Completing the square for a sextic-plus-octic potential in three dimensions

(a) A particle in three dimensions has H = −∇² + V with V = r⁸ − r⁶ (ħ²/2m = 1). E₀ is its lowest energy with angular momentum ℓ = 3. Bound E₀ from below by factorizing H, and from above by a trial state.
(b) As in (a), with V = 4r⁸ − r⁶.
(c) As in (a), with V = 9r⁸ − r⁶.

Bounds are rounded outwards (lower ones down, upper ones up). Gaps, and the percentages by which bounds miss, come from the rounded numbers as printed.

(a) Writing ψ = r³Yf(r), with Y a spherical harmonic, makes f a radial function in 9 dimensions, with ∇²f = f″ + 8f′/r and weight r⁸.

For real W(r), integrating ‖f′ + Wf‖² by parts gives H = A†A + U, with A = d/dr + W and U = V + div W − W², where div W = W′ + 8W/r (it is enough to treat f that vanish near r = 0). As A†A ≥ 0, E₀ ≥ inf U, and a number lies under U if the difference can be written with no negative term.

With W = ar, U = r⁸ − r⁶ − a²r² + 9a, and inf U is largest near a = 2.86. For W = 3r,
  div W = 27 and W² = 9r²
  U = r⁸ − r⁶ − 9r² + 27
  U − 15 = r⁸ − r⁶ − 9r² + 12 = r²(r² − 5/3)²(r² + 7/3) + 5(r² − 209/135)² + 59/3645 ≥ 0
so E₀ ≥ 15.

Upper bound. The mean energy of any trial state is at least E₀. The state f = e^(−ar²/2) has ⟨rⁿ⁺²⟩/⟨rⁿ⟩ = (n + 9)/(2a), and kinetic energy 9a/2. So ⟨H⟩ = 9a/2 + 19305/(16a⁴) − 1287/(8a³), which has a minimum near a = 3.68, and a = 4 gives E₀ ≤ 18 + 19305/4096 − 1287/512 = 82737/4096 < 20.2.

So 15.0 ≤ E₀ ≤ 20.2, a gap of 28% of the height above the bottom of the well (18.9). Numerically (uncertified) E₀ ≈ 18.78. On the same scale the lower bound misses it by 20%, and the upper by 7.5%. In the numerical state, ⟨A†A⟩ makes up 21% of E₀ − 15 and ⟨U − 15⟩ the other 79%.

(b) With W = ar, U = 4r⁸ − r⁶ − a²r² + 9a, and inf U is largest near a = 4.13. For W = 4r,
  div W = 36 and W² = 16r²
  U = 4r⁸ − r⁶ − 16r² + 36
  U − 91/4 = 4r⁸ − r⁶ − 16r² + 53/4 = (r² − 1)²(4r⁴ + 7r² + 1) + 9(r² − 7/6)² ≥ 0
so E₀ ≥ 91/4 > 22.7.

Upper bound. The state f = e^(−ar²/2) has ⟨rⁿ⁺²⟩/⟨rⁿ⟩ = (n + 9)/(2a), and kinetic energy 9a/2. So ⟨H⟩ = 9a/2 + 19305/(4a⁴) − 1287/(8a³), which has a minimum near a = 5.18, and a = 5 gives E₀ ≤ 45/2 + 3861/500 − 1287/1000 = 5787/200 < 29.0.

So 22.7 ≤ E₀ ≤ 29.0, a gap of 23% of the height above the bottom of the well (27.6). Numerically (uncertified) E₀ ≈ 27.55. On the same scale the lower bound misses it by 18%, and the upper by 5.3%. In the numerical state, ⟨A†A⟩ makes up 28% of E₀ − 91/4 and ⟨U − 91/4⟩ the other 72%.

(c) With W = ar, U = 9r⁸ − r⁶ − a²r² + 9a, and inf U is largest near a = 4.95. For W = 5r,
  div W = 45 and W² = 25r²
  U = 9r⁸ − r⁶ − 25r² + 45
  U − 27 = 9r⁸ − r⁶ − 25r² + 18 = (r² − 1)²(9r⁴ + 17r² + 9) + 16(r² − 3/4)² ≥ 0
so E₀ ≥ 27.

Upper bound. The state f = e^(−ar²/2) has ⟨rⁿ⁺²⟩/⟨rⁿ⟩ = (n + 9)/(2a), and kinetic energy 9a/2. So ⟨H⟩ = 9a/2 + 173745/(16a⁴) − 1287/(8a³), which has a minimum near a = 6.18, and a = 6 gives E₀ ≤ 27 + 2145/256 − 143/192 = 26599/768 < 34.7.

So 27.0 ≤ E₀ ≤ 34.7, a gap of 23% of the height above the bottom of the well (33.1). Numerically (uncertified) E₀ ≈ 33.08. On the same scale the lower bound misses it by 18%, and the upper by 4.9%. In the numerical state, ⟨A†A⟩ makes up 21% of E₀ − 27 and ⟨U − 27⟩ the other 79%.